Bosons at fillings 1/2, 2 and 10 of the lowest Landau level, with V₀ = 1, V₂ = 0.3 and V₄ = 0.5

Spinless bosons on the infinite plane are confined to the lowest Landau level, with ν particles per flux quantum. A pair with relative angular momentum m costs Vₘ, with V₀ = 1, V₂ = 0.3 and V₄ = 0.5, and all others zero. We bound e, the least energy per particle, in this projected model.

Bounds are rounded outwards: lower ones down, and upper ones (the trial states' energies) up. Gaps and percentages come from the printed numbers.

The guiding centres Rⱼ have a structure factor s = ⟨|Σⱼ exp(ik·Rⱼ)|²⟩/N ≥ 0, averaged over angles and without the mean density's peak. Write x = k² and [f] = ∫s f exp(−x/2) dx. A particle has on average aₘ = 2ν − 2(−1)ᵐ + [Lₘ] ≥ 0 partners of relative angular momentum m, with Laguerre's Lₘ(x). The statistics make aₘ = 0 for odd m. With U = L₀ + 0.3L₂ + 0.5L₄ = 9/5 − (13/5)x + (33/20)x² − (1/3)x³ + (1/48)x⁴, e = ½ΣVₘaₘ = 1.8ν − 1.8 + [U]/2. Since s ≥ 0, any W ≤ U has [W] ≤ [U]. A certificate is a W whose moment the constraints bound from below. Interval arithmetic proves each inequality for all x > 0.

ν = 1/2.
W = 0.111L₀ − 0.505L₁ − 0.151L₃ + 0.422L₄ − 0.023L₅ + 0.004L₇ = −0.142 − 0.643x + 1.933x²/2 − 1.447x³/6 + 0.447x⁴/24 − 0.061x⁵/120 + 0.028x⁶/720 − 0.004x⁷/5040 ≤ U

x | 0.5 | 1 | 2 | 2.7 | 4 | 7.9 | 10 | 15
U | 0.872 | 0.538 | 0.867 | 1.355 | 1.800 | 1.036 | 15.80 | 264
W | −0.251 | −0.042 | 0.793 | 1.352 | 1.709 | 1.025 | 15.28 | 258

So [W] = 2.416 + 0.284ν + 0.111a₀ + 0.422a₄, and e ≥ −0.9 + 1.279 = 0.379.

ν = 2.
W = −0.53L₁ − 0.13L₃ + 0.43L₄ = −0.23 − 0.8x + 2.19x²/2 − 1.59x³/6 + 0.43x⁴/24 ≤ U

x | 0.5 | 1 | 2 | 3.1 | 4 | 8.4 | 15
U | 0.872 | 0.538 | 0.867 | 1.590 | 1.800 | 2.539 | 264
W | −0.388 | −0.182 | 0.717 | 1.573 | 1.717 | 2.449 | 247

So [W] = 2.18 + 0.46ν + 0.43a₄, and e ≥ 1.8 + 1.55 = 3.35.

ν = 10.
W = −0.5L₁ − 0.1L₃ + 0.4L₄ = −0.2 − 0.8x + 2.1x²/2 − 1.5x³/6 + 0.4x⁴/24 ≤ U

x | 0.5 | 1 | 2 | 3.1 | 4 | 7.9 | 10 | 15
U | 0.872 | 0.538 | 0.867 | 1.590 | 1.800 | 1.036 | 15.80 | 264
W | −0.368 | −0.183 | 0.667 | 1.502 | 1.667 | 0.668 | 13.47 | 224

So [W] = 2 + 0.4ν + 0.4a₄, and e ≥ 16.2 + 3 = 19.2.

From above, a condensate with one vortex in each cell of area 2π has e = νΣU(G²) exp(−G²/2), over all reciprocal vectors. The triangular lattice's first shells, of six each, have G² = 4π/√3 times 1, 3 and 4, where U = 0.2135, 1965 and 7946. The table sums all shells, unrounded. Laughlin's 1/p state has aₘ = 0 for m < p, so its energy is at most the largest that the constraints then allow.

State | ν = 1/2 | ν = 2 | ν = 10
triangular vortex lattice | 1.04 | 4.16 | 20.80
square vortex lattice | 1.30 | 5.19 | 25.93
Laughlin fluid | 1.54 (1/2) | – | –
domains of Laughlin's 1/2 and a vortex lattice | – | 4.57 (lattice at ν = 9/4) | –

Optimized lower bounds follow, first from the pair constraints up to a given m, and last with one group of them left out.

Constraints | ν = 1/2 | ν = 2 | ν = 10 | Time
m ≤ 4 | 0.32 | 3.38 | 19.74 | 0.02 s
m ≤ 5 | 0.32 | 3.38 | 19.74 | 0.02 s
m ≤ 7 | 0.38 | 3.49 | 20.12 | 0.02 s
m ≤ 11 | 0.40 | 3.49 | 20.12 | 0.04 s
m ≤ 15 | 0.40 | 3.49 | 20.13 | 0.05 s
m ≤ 19 | 0.40 | 3.49 | 20.13 | 0.06 s
m ≤ 19 without the statistics' zeros | 0 | 1.79 | 16.19 | –
m ≤ 19 without aₘ ≥ 0 | −0.49 | 2.63 | 19.27 | –

With gaps relative to the best trial energy:
At ν = 1/2, 0.40 ≤ e ≤ 1.04 (62%).
At ν = 2, 3.49 ≤ e ≤ 4.16 (16%).
At ν = 10, 20.13 ≤ e ≤ 20.80 (3.2%).

The first amplitudes at the relaxations' optima are uncertified, and 0 means under 0.0005.

m | 0 | 2 | 4 | 6
ν = 1/2: aₘ with pair constraints | 0 | 2.70 | 0 | 6.71
in the best trial state | 1.16 | 3.07 | 0 | 4.29
ν = 2: aₘ with pair constraints | 3.33 | 12.23 | 0 | 20.97
in the best trial state | 4.64 | 12.26 | 0 | 17.14
ν = 10: aₘ with pair constraints | 21.88 | 61.27 | 0 | 89.98
in the best trial state | 23.19 | 61.31 | 0 | 85.71